Searching for the best lower bound from a fixed number of operators: 5 electrons in 4 orbitals of the radical C=[C]S with its H4–C1–C2–S dihedral at 95°

The radical C₂H₃S (SMILES C=[C]S, with its heavy atoms numbered from the left), turned about its C1–C2 bond so that the dihedral H4–C1–C2–S is 95° (from 170°). Bond lengths in Å: C1–C2 1.30. We keep 5 electrons in 4 atom-centred combinations of ROHF/cc-pVDZ orbitals of the doublet, and freeze the other 26. They are 1 = p(S), 2 = p(C1), 3 = p(C2), 4 = p′(C2).

Let a_p and b_p remove an up and a down electron from orbital p, and E_pq = a_p†a_q + b_p†b_q. Then H = Σ h_pq E_pq + ½ Σ (pq|rs) (E_pq E_rs − δ_qr E_ps) is defined by these rounded integrals, with h_pq = h_qp and (pq|rs) = (qp|rs) = (rs|pq). Any others are set to zero. That can drop small repulsion integrals, apart from their mean field, which we add to h. With that and the rounding, this H is only a model of the active space. Energies are in millihartree.
h11 = −1557, h22 = −1378, h33 = −1770, h44 = −1709, h12 = −1, h13 = −49, h14 = 88, h23 = −135, h24 = 2, h34 = 13
(11|11) = 474, (11|22) = 183, (11|33) = 261, (11|44) = 264, (22|22) = 600, (22|33) = 333, (22|44) = 326, (33|33) = 624, (33|44) = 504, (44|44) = 519
(13|13) = 2, (14|14) = 4, (23|23) = 7, (24|24) = 2, (34|34) = 31
(11|13) = 2, (11|14) = −4, (11|23) = −3, (22|12) = 3, (22|23) = −11, (22|34) = −2, (33|12) = 2, (33|13) = −3, (33|14) = −3, (33|23) = −15, (33|24) = 2, (33|34) = −8, (44|14) = −5, (44|23) = −11, (44|34) = −7

E₀ is the lowest energy of this finite-basis H for 5 electrons with total spin 1/2. ⟨H⟩ is linear in the moments γ_pq = ⟨E_pq⟩ and Γ(pq|rs) = ⟨E_pq E_rs⟩ − δ_qr γ_ps, the spin-free one- and two-electron reduced density matrices (RDMs). As H is real, we can take the state to be real, with γ_pq = γ_qp and Γ(pq|rs) = Γ(rs|pq) = Γ(qp|sr). Minimizing ⟨H⟩ over all values of the moments that meet a chosen set of necessary conditions is a semidefinite program, and gives a lower bound (the variational 2-RDM method, or bootstrap).

Our operators are the excitations E_pq, the triplet excitations M_pq = √6 b_p†a_q, the singlet pairs S_pq = b_q a_p + b_p a_q, the triplet pairs T_pq = √6 a_q a_p, the hole pairs S† and T†, and c_p = √2 a_p and c†. The square roots only clear fractions. Averaging a state over all directions of its spin leaves γ and Γ unchanged, so we always do so, for trial states too. Then γ and Γ determine the averages of our operators' products. Normal ordering gives
⟨E_pq†E_rs⟩ = δ_pr γ_qs + Γ(qp|rs)
⟨M_pq†M_rs⟩ = 3δ_pr γ_qs − Γ(qp|rs) − 2Γ(qs|rp)
⟨S_pq†S_rs⟩ = Γ(pr|qs) + Γ(ps|qr)
For holes, add 2δ_pq w_rs + 2δ_rs w_pq − δ_ps w_rq − δ_rq w_ps to each Γ(pq|rs), where w = δ − γ.

The N-representability conditions that we impose are:
- Sum rules, two for the number of electrons and one for the total spin: Σ γ_pp = 5, Σ_r Γ(pq|rr) = 4γ_pq and Σ Γ(pq|qp) = −4.
- Box bounds: 0 ≤ γ_pp ≤ 2, 0 ≤ Γ(pp|qq) ≤ 4, and any other γ is within ±1 and Γ within ±2.
- ⟨A†A⟩ ≥ 0 for each single operator A above.
- The square O†O has ⟨O†O⟩ ≥ 0 for every real combination O of the operators in a chosen basis, so that their moment matrix ⟨A†B⟩ is positive semidefinite. It has a block for each type of operator, and the constant 1 counts as type E. Complete blocks give the P (S, T), Q (S†, T†) and G (E, M) conditions.

This H is small enough to diagonalize, so we do that first. To make a trial state, we take the main kets of the exact lowest state, and optimize and round their amplitudes. This trial state, which we don't normalize, gives an upper bound. In its kets, pq creates the singlet pair a_p†b_q† + a_q†b_p†, pp creates a_p†b_p†, and a lone p creates a_p†.
ψ = 100|11 23 4⟩ + 71|11 33 4⟩ + 56|11 22 4⟩ + 26|23 44 1⟩ + 18|33 44 1⟩ + 17|22 44 1⟩ − 12|12 33 4⟩ + 10|11 34 2⟩ + 8|13 22 4⟩ − 5|11 33 2⟩ + 3|11 22 3⟩ − 3|11 44 2⟩ − 3|11 44 3⟩ + 2|22 44 3⟩ − 2|33 44 2⟩ + |22 34 1⟩
Its energy is U ≈ −5183.658, and its correlation energy, counted from the determinant of its most occupied natural orbitals, is 29. The orbitals hold 1.92, 0.94, 1.08 and 1.07 electrons, each rounded separately. By the gap we mean U minus the lower bound, and by a gain or loss a rise or fall of the lower bound. We also solve with complete blocks beforehand, and use that bound and E₀ to judge our progress and decide when to stop.

We start with the operators that come nearest to annihilating ψ, those whose ⟨A†A⟩ in ψ is under 0.7 times its average over all states with this number and spin:
Block E: E12, E13, E14, E22, E34, E43, E44
Block M: M11, M12, M13, M14, M32
Block S: S22, S33, S34, S44
Block S†: S11†, S12†, S13†, S14†, S44†
Block T: T23
Block T†: all but T24† and T34†
Block c†: c1†
The bound is then −5530.

We may add 9 operators, and want the smallest gap. We first choose them greedily. At each step we look for single operators or small groups that would rule out the current minimizer, and shortlist them, mainly by cheap estimates that use ψ. We try each candidate by solving again, and keep the one that raises the bound most per operator. Those that we show or work through are picked afterwards: the winner, and a sample that favours large gains and violations. Choices are made before rounding, and ties or very near ties are broken arbitrarily. Gains, losses and computed bounds follow from the rounded gaps, so a very small gain or loss shows as zero. Moments, matrix entries, weights and other diagnostics are each rounded from unrounded values, so they can disagree in the last digits, or show as zero when small. Numbers are computed in floating point unless they are called proved. Proved bounds are rounded outwards, and the windows between them come from the printed numbers, as do percentages. By the minimizer we mean the optimal moments, taken near their analytic centre if they aren't unique.

The dual solution is a certificate: it writes ⟨H⟩ as the bound plus nonnegative terms, such as weighted squares. A term's slack is its value in ψ, so the slacks add up to the gap and show where the bound, or ψ, falls short. In a tight certificate, an operator's square can therefore have a large weight only if the operator nearly annihilates ψ. A certificate's split into squares isn't unique, so squares that we quote in different places can come from different splits.

Step 1. The gap is 346. We try 43 candidates, and show 9.
Slack in each block or other part of the certificate, leaving out any that rounds to zero: box bounds 216, single operators 56, E 17, M 6, S 39, S† 3, T† 9.
Terms with most slack, taking at most one from each block: 101(1 + γ14) has 76; the square of S22 + 0.29 S33 + 0.14 S44 + … with weight 42 has 38.
(a) The minimizer has Γ(12|33) = −2 (−0.17 in ψ; coefficient 4 in ⟨H⟩, counting every term with this moment) and Γ(14|33) = −2 (−0.27 in ψ; coefficient −6 in ⟨H⟩). For A = E33, B = E12 and C = E14,
⟨A†A⟩ = γ33 + Γ(33|33) = 1.26
⟨A†B⟩ = Γ(12|33) = −2, ⟨B†B⟩ = γ22 + Γ(12|21) = 0.17
⟨A†C⟩ = Γ(14|33) = −2, ⟨B†C⟩ = γ24 + Γ(12|41) = 0.00, ⟨C†C⟩ = γ44 + Γ(14|41) = 0.39
So O = A + 0.9B + 0.8C has ⟨O†O⟩ = −5.2, against 0.88 in ψ.
Adding E33 would constrain Γ(13|33), Γ(14|33) and Γ(12|33), whose box-bound terms have slack 28 + 20 + 6 = 54. It gains 133.
(b) The minimizer has Γ(11|13) = 0.99 (0.11 in ψ; coefficient 4 in ⟨H⟩) and γ13 = 0.99 (0.12 in ψ; coefficient −98 in ⟨H⟩). For A = E13, B = E14 and C = E11,
⟨A†A⟩ = γ33 + Γ(13|31) = 0.40
⟨A†B⟩ = γ34 + Γ(13|41) = −0.02, ⟨B†B⟩ = γ44 + Γ(14|41) = 0.39
⟨A†C⟩ = γ13 + Γ(11|13) = 1.99, ⟨B†C⟩ = γ14 + Γ(11|14) = −2.01, ⟨C†C⟩ = γ11 + Γ(11|11) = 3.38
So O = A − B − 0.8C has ⟨O†O⟩ = −3.4, against 1.4 in ψ.
Adding E11 would constrain γ14, whose box-bound term has slack 76. It gains 143.
Gains from other candidates: E31 → 15; E32 → 64; M31 → 58; M33 → 90; T34† → 86; c3† and c4† → 160; c4† → 82.
We keep E11, which counts the electrons in p(S).

In tables, O combines the new operators, and perhaps some already in the basis, so that its square has a negative average at the minimizer.

Step 2. The gap is 203.3. We try 39 candidates, and show 7.
Terms with most slack: the square of S22 + 0.29 S33 + 0.15 S44 + … with weight 42 has 38; the square of S22† with weight 45 has 34.
The off-diagonal moments that lower the minimizer's energy most, relative to ψ, are γ14 = −0.53 (−0.25 in ψ; coefficient 176 in ⟨H⟩), Γ(23|33) = 2 (0.51 in ψ; coefficient −30 in ⟨H⟩), γ23 = 1 (0.91 in ψ; coefficient −270 in ⟨H⟩) and γ13 = 0.36 (0.12 in ψ; coefficient −98 in ⟨H⟩).
The minimizer has Γ(12|22) = 0.11 (−0.05 in ψ; coefficient 6 in ⟨H⟩), Γ(22|22) = 0.00 (0.25 in ψ), γ22 = 1 (0.94 in ψ), γ11 = 1.76, γ12 = 0.00, Γ(11|22) = 1.52 and Γ(12|21) = −0.76. For O = S12† − S22†,
⟨O†O⟩ = [2 − γ11 − γ22 + Γ(11|22) + Γ(12|21)] + [4 − 4γ22 + 2Γ(22|22)] − 2[2Γ(12|22) − 2γ12] = 0.00 + 0.00 − 0.44 = −0.44, against 0.57 in ψ.
Adding S22† gains 0.2.
Other candidates:
add | O | ⟨O†O⟩ | in ψ | gain
E23, E32, E33 | E32 − E33 + 0.6 E23 | −7.2 | 0.60 | 138.4
E32 | E32 + 0.6 E12 − 0.4 E11 | −2.2 | 0.69 | 26.3
E32, E33 | E32 − 0.8 E33 | −4.0 | 0.27 | 40.6
E33 | E33 − 0.9 E22 − 0.7 E13 | −1.0 | 1.2 | 20.0
S23 | S23 − S33 | −7.4 | 0.12 | 15.2
S33† | S11† + S33† | −8.0 | 0.48 | 10.6
We keep E23, E32 and E33. The operator E23 − 1.1 E22 takes an electron from the antibonding combination of p(C2) and p(C1), φ3 − 1.1φ2 (where φ_p is orbital p), which holds only 0.10 electrons. So its square averages to only 0.27 in ψ, against 1.7 for E23 alone. The new certificate has E23 in the square of E22 − 0.78 E23 − 0.63 E33 + 0.4 E11 + …, with weight 62, and its cross terms with E23 supply −97 of the coefficient −270 of γ23 in ⟨H⟩.

Steps 3 to 7, showing only what we keep:
step | gap | add | O | ⟨O†O⟩ | in ψ | gain
3 | 64.9 | T34† | T23† − 0.7 T34† | −1.8 | 0.62 | 19.6
4 | 45.3 | S23 | S22 + 0.9 S33 − 0.8 S23 | −1.3 | 0.31 | 10.5
5 | 34.8 | M33 | M32 − 0.6 M33 | −0.49 | 0.035 | 11.6
6 | 23.16 | S33† | S11† + 0.9 S33† | −6.8 | 0.39 | 5.66
7 | 17.50 | M23 | M23 − 0.8 M14 + 0.8 M33 | −0.49 | 0.12 | 4.49

With 9 operators added, the bound is −5196.67 and the gap is 13.01.

Later choices can make earlier ones redundant, so we next try swaps. We take out each of the added operators in turn, try up to 20 likely others in its place, and list the best of them. For up to seven rounds we make the best swap, unless it gains very little. After the first round, a table may show only the best swap and a random sample of the others.

Swap 1. The gap is 13.01.
Off the diagonal, the energy is lowered most by Γ(34|43) = −0.96 (−0.67 in ψ; coefficient 31 in ⟨H⟩), γ14 = −0.278 (−0.253 in ψ; coefficient 176 in ⟨H⟩), γ13 = 0.137 (0.116 in ψ; coefficient −98 in ⟨H⟩) and Γ(24|33) = −0.33 (0.00 in ψ; coefficient 4 in ⟨H⟩).
take out | gap without it | put in | gap then
E11 | 18.09 | S23† | 12.15
E23 | 27.16 | S23† | 22.57
E32 | 48.0 | M22 | 37.7
E33 | 29.81 | 1 | 13.01
M23 | 17.50 | S34† | 13.65
M33 | 27.85 | M22 | 14.83
S23 | 16.40 | M43 | 9.91
S33† | 21.11 | S14 | 15.86
T34† | 19.27 | M43 | 12.61
Without S23, the minimizer has Γ(24|33) = −1.31 (0.00 in ψ; coefficient 4 in ⟨H⟩), γ33 = 1.10, Γ(22|33) = 0.76, Γ(23|32) = 0.63, Γ(23|34) = 0.28, Γ(33|44) = 1.14 and Γ(34|43) = −0.89. For O = M23 − 0.9 M43,
⟨O†O⟩ = [3γ33 − 2Γ(22|33) − Γ(23|32)] + 0.81[3γ33 − 2Γ(33|44) − Γ(34|43)] + 1.8[Γ(23|34) + 2Γ(24|33)] = 1.15 + 1.55 − 4.21 = −1.51, against 2.5 in ψ.
We swap S23 for M43.

Swap 2. The gap is 9.91.
take out | gap without it | put in | gap then
E11 | 12.72 | M44 | 9.81
E23 | 70.6 | S23 | 25.13
E33 | 39.5 | 1 | 9.91
M33 | 36.9 | M22 | 14.65
S33† | 18.46 | E31 | 13.84
T34† | 13.10 | M44 | 8.72
Without T34†, the minimizer has Γ(24|43) = 0 (−0.48 in ψ; coefficient 0 in ⟨H⟩). For A = M32, B = M14, C = M23 and D = M44,
⟨A†A⟩ = 3γ22 − 2Γ(22|33) − Γ(23|32) = 0.68
⟨A†B⟩ = −2Γ(13|24) − Γ(14|23) = 0.16, ⟨B†B⟩ = 3γ44 − 2Γ(11|44) − Γ(14|41) = 0.20
⟨A†C⟩ = −3Γ(23|23) = −0.74, ⟨B†C⟩ = −2Γ(12|34) − Γ(14|32) = 0.06, ⟨C†C⟩ = 3γ33 − 2Γ(22|33) − Γ(23|32) = 1.20
⟨A†D⟩ = −Γ(23|44) − 2Γ(24|43) = −0.92, ⟨B†D⟩ = −3Γ(14|44) = 0.80, ⟨C†D⟩ = −Γ(23|44) − 2Γ(24|43) = −0.92, ⟨D†D⟩ = 3γ44 − 3Γ(44|44) = 2.86
So O = A − 0.9B + 0.8C + 0.7D has ⟨O†O⟩ = −1.9, against 0.62 in ψ.
We swap T34† for M44.

Swap 3. The gap is 8.72.
Terms with most slack: the square of M33 + 0.77 M23 − 0.71 M32 − 0.21 M44 + … with weight 24 has 2.4; the square of E13 − 0.64 E14 − 0.45 E22 + 0.39 E33 + … with weight 34 has 1.7.
take out | gap without it | put in | gap then
E11 | 12.36 | 1 | 8.72
E23 | 70.9 | M22 | 26.01
E32 | 48.4 | M22 | 33.4
E33 | 36.3 | 1 | 8.72
M23 | 40.8 | S23 | 16.61
M33 | 39.9 | M22 | 11.81
M43 | 19.19 | E42 | 11.45
M44 | 13.10 | T34† | 9.91
S33† | 18.73 | S14 | 13.03
These swaps would gain very little, if anything, so we stop.

A greedy search favours the blocks that it has already opened. So for each block that lacks more than 4 operators at the start, we also try filling it first, and using the others only once it stops gaining. In both stages we undo any last steps that gain little per operator. These are the operators picked, with the gap after each:
Block E first: E11 → 203.3; E23, E32 and E33 → 64.9; E41 → 53.7; E31 → 46.2; E42 → 38.8; E24 → 29.93; S23 → 11.56.
Block M first: M33 → 256.0; M44 → 186.8; M23 → 169.1; M22 → 97.2; M43 → 78.4; M34 → 69.7; M24 → 58.9; M42 → 46.0; M31 → 40.1.
Block S first: S13 → 250.6; S23 → 232.0; S14 → 218.6; S11 → 197.3; S12 → 187.4; S24 → 182.2; M33 → 127.1; S22† and S23† → 48.9.
Block S† first: S23† → 277.4; S33† → 260.7; S34† → 244.4; S22† and S24† → 235.4; E23 → 120.7; E42 → 47.5; T24† → 22.12; S23 → 11.36.
Block T first: T12 and T13 → 331; E11 → 191.5; E23, E32 and E33 → 62.8; T34† → 43.9; S23 → 31.1; M33 → 23.04.
We also try a beam search, with a tighter shortlist. It extends each basis by only its most promising candidates, and keeps the best four such bases of each size, counting those with equal gaps as one. It picks these, with the gap after each: E33 → 212.9; T34† → 164.2; E32 → 146.4; E23 → 53.8; M33 → 43.5; M23 → 30.2; M43 → 20.84; S33† → 12.72; M44 → 9.81.

We can also work downwards, by completing blocks and then repeatedly dropping the new operators that the certificate needs least, until few enough are left:
blocks completed | new operators | gap with them all | left after pruning | gap
all | 46 | 0.940 | 1, E23, E32, M22, M23, S22†, S33†, T24†, T34† | 17.59
We also try completing block E or block M, but even that doesn't beat the greedy choice, so we don't prune them.

The best choice that we kept is E11, E23, E32, E33, M23, M33, M43, M44 and S33†, with a gap of 8.72 against the greedy 13.01. It has 7 operators in common with the greedy choice.

Completing every block, which gives all of P, Q and G, would leave a gap of 0.940. Adding the T1 and T2 conditions as well, ⟨O†O + OO†⟩ ≥ 0 for every cubic O, would leave 0.136.

The sum-of-squares certificate for the conditions that we chose, rounded to rational numbers and verified in exact arithmetic, proves E₀ ≥ −5192.38. These are some of its main squares:
weight | operator | slack
113 | E22 − 0.66 E33 − 0.55 E23 + 0.54 E32 + … | 0.6
86 | E14 − 0.54 E13 + 0.33 E11 − 0.25 E33 + … | 1.0
39 | M13 − 0.53 M14 − 0.21 M43 − 0.14 M12 + … | 0.3
32 | E13 − 0.44 E43 − 0.29 E33 + 0.25 E32 + … | 1.3
24 | M33 + 0.77 M23 − 0.7 M32 − 0.22 M44 + … | 2.4
7.9 | E33 − 0.52 E44 − 0.39 E11 + 0.39 E23 + … | 0.5
The operator E22 − 0.9 E23 takes an electron from the antibonding combination of p(C1) and p(C2), φ2 − 0.9φ3, which holds only 0.10 electrons. So its square averages to only 0.22 in ψ, against 1.2 for E22 alone.
To see why E14 and E11 go together, note that E14|23 44 1⟩ = −0.5 E11|11 23 4⟩. These kets have amplitudes 26 and 100 in ψ, so they cancel in E14 + 0.13 E11. Its square averages to 0.0086 in ψ, against 0.077 for E14 alone.
Note that M13|23 44 1⟩ = M43|11 23 4⟩. These kets have amplitudes 26 and 100 in ψ, so they cancel in M13 − 0.26 M43. Its square averages to 0.029 in ψ, against 0.14 for M13 alone.

With the trial state, we have proved −5192.38 ≤ E₀ ≤ −5183.65, a window of 8.73, or 30% of ψ's correlation energy. Our earlier diagonalization gave E₀ ≈ −5183.79, so the lower bound is off by 8.59 and the upper by 0.14.